Bazley against Temple for masses 1/2, 1 and 20 and charges −2, −1 and 20

In the 3D continuum (ħ = 1), three particles with masses 1/2, 1 and 20 and charges −2, −1 and 20 have
H = p₁² + p₂²/2 + p₃²/40 + 2/r₁₂ − 40/r₁₃ − 20/r₂₃.
E is the bottom of the spectrum at zero total momentum.

Final and intermediate bounds are rounded outwards (lower ones down, upper ones up), with the masses around a fixed centre rounded up. Gaps come from the printed bounds.

1. Bazley's projection. Dropping p₃²/40 leaves the masses 1/2 and 1 around a fixed centre. Without 2/r₁₂ the ground state is exp(−20r₁₃ − 20r₂₃), at −400 − 200 = −600, and the next level is 150 higher. That alone gives E ≥ −600. The bare ground state has ⟨r₁₂⟩ = 35/(16·20) = 7/64, so by Cauchy–Schwarz 2/r₁₂ is at least 2/(7/64) times its projector. That lifts this one state and leaves the next level where it is.
E ≥ −600 + min(2/(7/64), 150) = −4072/7 ≥ −581.72. It also shows that H's second level is at least −450.

2. Unscreened exponents. For ψ = exp(−19.5r₁₃ − 19r₂₃),
Hψ/ψ = −579.28125 − 0.025/r₁₃ − 0.05/r₂₃ + 2/r₁₂ − 18.525·cos θ, with θ the angle at 3.
1/r₁₃ has mean and standard deviation 19.5, and 1/r₂₃ has 19; cos θ has mean 0 and variance 1/3. These are independent. Particle 2's cloud has the potential 1/r − (19 + 1/r)e^(−38r), and ⟨1/r₁₂²⟩ = ∫k dk/((1 + k²/1521)(1 + k²/1444))².
⟨1/r₁₂⟩ = 19.5·19·(19.5² + 3·19.5·19 + 19²)/38.5³ ≈ 12.02882
⟨1/r₁₂²⟩ = 2·370.5²·741.25/19.25² − 8·370.5⁴·ln(19.5/19)/19.25³ ≈ 246.9500, so Var(1/r₁₂) ≈ 102.26
⟨1/(r₁₂r₁₃)⟩ = 19.5²·19·57.5/38.5² ≈ 280.2652, so their covariance is about 45.703
⟨1/(r₁₂r₂₃)⟩ = 19²·19.5·58/38.5² ≈ 275.4535, so their covariance is about 46.906
⟨cos θ/r₁₂⟩ = 370.5²/38.5³ ≈ 2.4054
H's mean is −579.28125 − 0.025·19.5 − 0.05·19 + 2·12.02882, between −556.67 and −556.66, so E ≤ −556.66. Its variance, about (0.025·19.5)² + (0.05·19)² + 18.525²/3 + 4·102.26 − 0.1·45.703 − 0.2·46.906 − 74.1·2.4054, is at most 332.4.
Temple's inequality, mean − variance/(second level − mean), gives E ≥ −556.67 − 332.4/(556.66 − 450) ≥ −559.79.

3. Screened exponents. For ψ = exp(−19.2r₁₃ − 18.4r₂₃),
Hψ/ψ = −555.6 − 0.64/r₁₃ − 0.68/r₂₃ + 2/r₁₂ − 17.664·cos θ.
1/r₁₃ has mean and standard deviation 19.2, and 1/r₂₃ has 18.4.
⟨1/r₁₂⟩ = 19.2·18.4·(19.2² + 3·19.2·18.4 + 18.4²)/37.6³ ≈ 11.743618
⟨1/r₁₂²⟩ = 2·353.28²·707.2/30.08² − 8·353.28⁴·ln(19.2/18.4)/30.08³ ≈ 235.39207, so Var(1/r₁₂) ≈ 97.480
⟨1/(r₁₂r₁₃)⟩ = 19.2²·18.4·56/37.6² ≈ 268.67832, so their covariance is about 43.201
⟨1/(r₁₂r₂₃)⟩ = 18.4²·19.2·56.8/37.6² ≈ 261.16172, so their covariance is about 45.079
⟨cos θ/r₁₂⟩ = 353.28²/37.6³ ≈ 2.3479
H's mean is −555.6 − 0.64·19.2 − 0.68·18.4 + 2·11.743618, between −556.92 and −556.91, so E ≤ −556.91. Its variance, about (0.64·19.2)² + (0.68·18.4)² + 17.664²/3 + 4·97.480 − 2.56·43.201 − 2.72·45.079 − 70.656·2.3479, is at most 402.4.
Temple's inequality gives E ≥ −556.92 − 402.4/(556.91 − 450) ≥ −560.69.

4. Retuned exponents, aimed at Temple's bound. For ψ = exp(−19.4r₁₃ − 18.8r₂₃),
Hψ/ψ = −571.325 − 0.23/r₁₃ − 0.26/r₂₃ + 2/r₁₂ − 18.236·cos θ.
1/r₁₃ has mean and standard deviation 19.4, and 1/r₂₃ has 18.8.
⟨1/r₁₂⟩ = 19.4·18.8·(19.4² + 3·19.4·18.8 + 18.8²)/38.2³ ≈ 11.933966
⟨1/r₁₂²⟩ = 2·364.72²·729.8/22.92² − 8·364.72⁴·ln(19.4/18.8)/22.92³ ≈ 243.07469, so Var(1/r₁₂) ≈ 100.655
⟨1/(r₁₂r₁₃)⟩ = 19.4²·18.8·57/38.2² ≈ 276.38180, so their covariance is about 44.8629
⟨1/(r₁₂r₂₃)⟩ = 18.8²·19.4·57.6/38.2² ≈ 270.65321, so their covariance is about 46.2946
⟨cos θ/r₁₂⟩ = 364.72²/38.2³ ≈ 2.38632
H's mean is −571.325 − 0.23·19.4 − 0.26·18.8 + 2·11.933966, between −556.81 and −556.80, so E ≤ −556.80. Its variance, about (0.23·19.4)² + (0.26·18.8)² + 18.236²/3 + 4·100.655 − 0.92·44.8629 − 1.04·46.2946 − 72.944·2.38632, is at most 293.8.
Temple's inequality gives E ≥ −556.81 − 293.8/(556.80 − 450) ≥ −559.57.

Result: −559.57 ≤ E ≤ −556.91. Relative to the trial state's total binding, 556.91, the gaps are 7.7% (no repulsion), 4.5% (Bazley), 0.52% (Temple, unscreened exponents), 0.68% (Temple, screened exponents) and 0.48% (Temple, retuned exponents). A large basis gives −557.03 (uncertified), 2.54 above the lower bound and 0.12 below the upper. By Eckart's inequality, the ground state's weight in exp(−19.2r₁₃ − 18.4r₂₃) is at least (556.91 − 450)/(559.57 − 450) ≥ 0.975.

Second case. Three particles with masses 1/2, 1 and 20 and charges −3/2, −1 and 20 have
H = p₁² + p₂²/2 + p₃²/40 + 3/(2r₁₂) − 30/r₁₃ − 20/r₂₃.

1. Bazley's projection. Since p₃² = (p₁ + p₂)² = −p₁²/2 + p₂²/3 + (2/3)((3/2)p₁ + p₂)², the kinetic energy is at least that of masses 0.507 and 0.984 around a fixed centre. Without 3/(2r₁₂) the ground state is exp(−15.21r₁₃ − 19.68r₂₃), at −228.15 − 196.8 = −424.95, and the next level is 147.6 higher. That alone gives E ≥ −424.95. The bare ground state has ⟨r₁₂⟩ = 3/30.42 + 3/39.36 − (3·15.21² + 7·15.21·19.68 + 3·19.68²)/(2·34.89³) ≤ 0.1284, so by Cauchy–Schwarz 3/(2r₁₂) is at least (3/2)/0.1284 times its projector.
E ≥ −424.95 + min((3/2)/0.1284, 147.6) ≥ −413.27. It also shows that H's second level is at least −277.35.

2. Unscreened exponents. For ψ = exp(−14.6r₁₃ − 19r₂₃),
Hψ/ψ = −408.014 − 0.07/r₁₃ − 0.05/r₂₃ + 3/(2r₁₂) − 13.87·cos θ, with θ the angle at 3.
1/r₁₃ has mean and standard deviation 14.6, and 1/r₂₃ has 19; cos θ has mean 0 and variance 1/3. These are independent. Particle 2's cloud has the potential 1/r − (19 + 1/r)e^(−38r), and ⟨1/r₁₂²⟩ = ∫k dk/((1 + k²/852.64)(1 + k²/1444))².
⟨1/r₁₂⟩ = 14.6·19·(14.6² + 3·14.6·19 + 19²)/33.6³ ≈ 10.28455
⟨1/r₁₂²⟩ = 2·277.4²·574.16/147.84² − 8·277.4⁴·ln(19/14.6)/147.84³ ≈ 181.1371, so Var(1/r₁₂) ≈ 75.365
⟨1/(r₁₂r₁₃)⟩ = 14.6²·19·52.6/33.6² ≈ 188.6977, so their covariance is about 38.543
⟨1/(r₁₂r₂₃)⟩ = 19²·14.6·48.2/33.6² ≈ 225.0238, so their covariance is about 29.617
⟨cos θ/r₁₂⟩ = 277.4²/33.6³ ≈ 2.0286
H's mean is −408.014 − 0.07·14.6 − 0.05·19 + (3/2)·10.28455, between −394.56 and −394.55, so E ≤ −394.55. Its variance, about (0.07·14.6)² + (0.05·19)² + 13.87²/3 + (9/4)·75.365 − 0.21·38.543 − 0.15·29.617 − 41.61·2.0286, is at most 138.7.
Temple's inequality, mean − variance/(second level − mean), gives E ≥ −394.56 − 138.7/(394.55 − 277.35) ≥ −395.75.

3. Screened exponents. For ψ = exp(−14.3r₁₃ − 18.7r₂₃),
Hψ/ψ = −393.1895 − 0.685/r₁₃ − 0.365/r₂₃ + 3/(2r₁₂) − 13.3705·cos θ.
1/r₁₃ has mean and standard deviation 14.3, and 1/r₂₃ has 18.7.
⟨1/r₁₂⟩ = 14.3·18.7·(14.3² + 3·14.3·18.7 + 18.7²)/33³ ≈ 10.09315
⟨1/r₁₂²⟩ = 2·267.41²·554.18/145.2² − 8·267.41⁴·ln(18.7/14.3)/145.2³ ≈ 174.4798, so Var(1/r₁₂) ≈ 72.608
⟨1/(r₁₂r₁₃)⟩ = 14.3²·18.7·51.7/33² ≈ 181.5417, so their covariance is about 37.210
⟨1/(r₁₂r₂₃)⟩ = 18.7²·14.3·47.3/33² ≈ 217.1963, so their covariance is about 28.454
⟨cos θ/r₁₂⟩ = 267.41²/33³ ≈ 1.9898
H's mean is −393.1895 − 0.685·14.3 − 0.365·18.7 + (3/2)·10.09315, between −394.68 and −394.67, so E ≤ −394.67. Its variance, about (0.685·14.3)² + (0.365·18.7)² + 13.3705²/3 + (9/4)·72.608 − 2.055·37.210 − 1.095·28.454 − 40.1115·1.9898, is at most 178.1.
Temple's inequality gives E ≥ −394.68 − 178.1/(394.67 − 277.35) ≥ −396.20.

4. Retuned exponents, aimed at Temple's bound. For ψ = exp(−14.5r₁₃ − 19r₂₃),
Hψ/ψ = −405.03125 − 0.275/r₁₃ − 0.05/r₂₃ + 3/(2r₁₂) − 13.775·cos θ.
1/r₁₃ has mean and standard deviation 14.5, and 1/r₂₃ has 19.
⟨1/r₁₂⟩ = 14.5·19·(14.5² + 3·14.5·19 + 19²)/33.5³ ≈ 10.24275
⟨1/r₁₂²⟩ = 2·275.5²·571.25/150.75² − 8·275.5⁴·ln(19/14.5)/150.75³ ≈ 179.7000, so Var(1/r₁₂) ≈ 74.786
⟨1/(r₁₂r₁₃)⟩ = 14.5²·19·52.5/33.5² ≈ 186.8785, so their covariance is about 38.359
⟨1/(r₁₂r₂₃)⟩ = 19²·14.5·48/33.5² ≈ 223.8859, so their covariance is about 29.274
⟨cos θ/r₁₂⟩ = 275.5²/33.5³ ≈ 2.0189
H's mean is −405.03125 − 0.275·14.5 − 0.05·19 + (3/2)·10.24275, between −394.61 and −394.60, so E ≤ −394.60. Its variance, about (0.275·14.5)² + (0.05·19)² + 13.775²/3 + (9/4)·74.786 − 0.825·38.359 − 0.15·29.274 − 41.325·2.0189, is at most 128.9.
Temple's inequality gives E ≥ −394.61 − 128.9/(394.60 − 277.35) ≥ −395.71.

Result: −395.71 ≤ E ≤ −394.67. Relative to the trial state's total binding, 394.67, the gaps are 7.7% (no repulsion), 4.7% (Bazley), 0.27% (Temple, unscreened exponents), 0.39% (Temple, screened exponents) and 0.26% (Temple, retuned exponents). A large basis gives −394.74 (uncertified). By Eckart's inequality, the ground state's weight in exp(−14.3r₁₃ − 18.7r₂₃) is at least (394.67 − 277.35)/(395.71 − 277.35) ≥ 0.9912.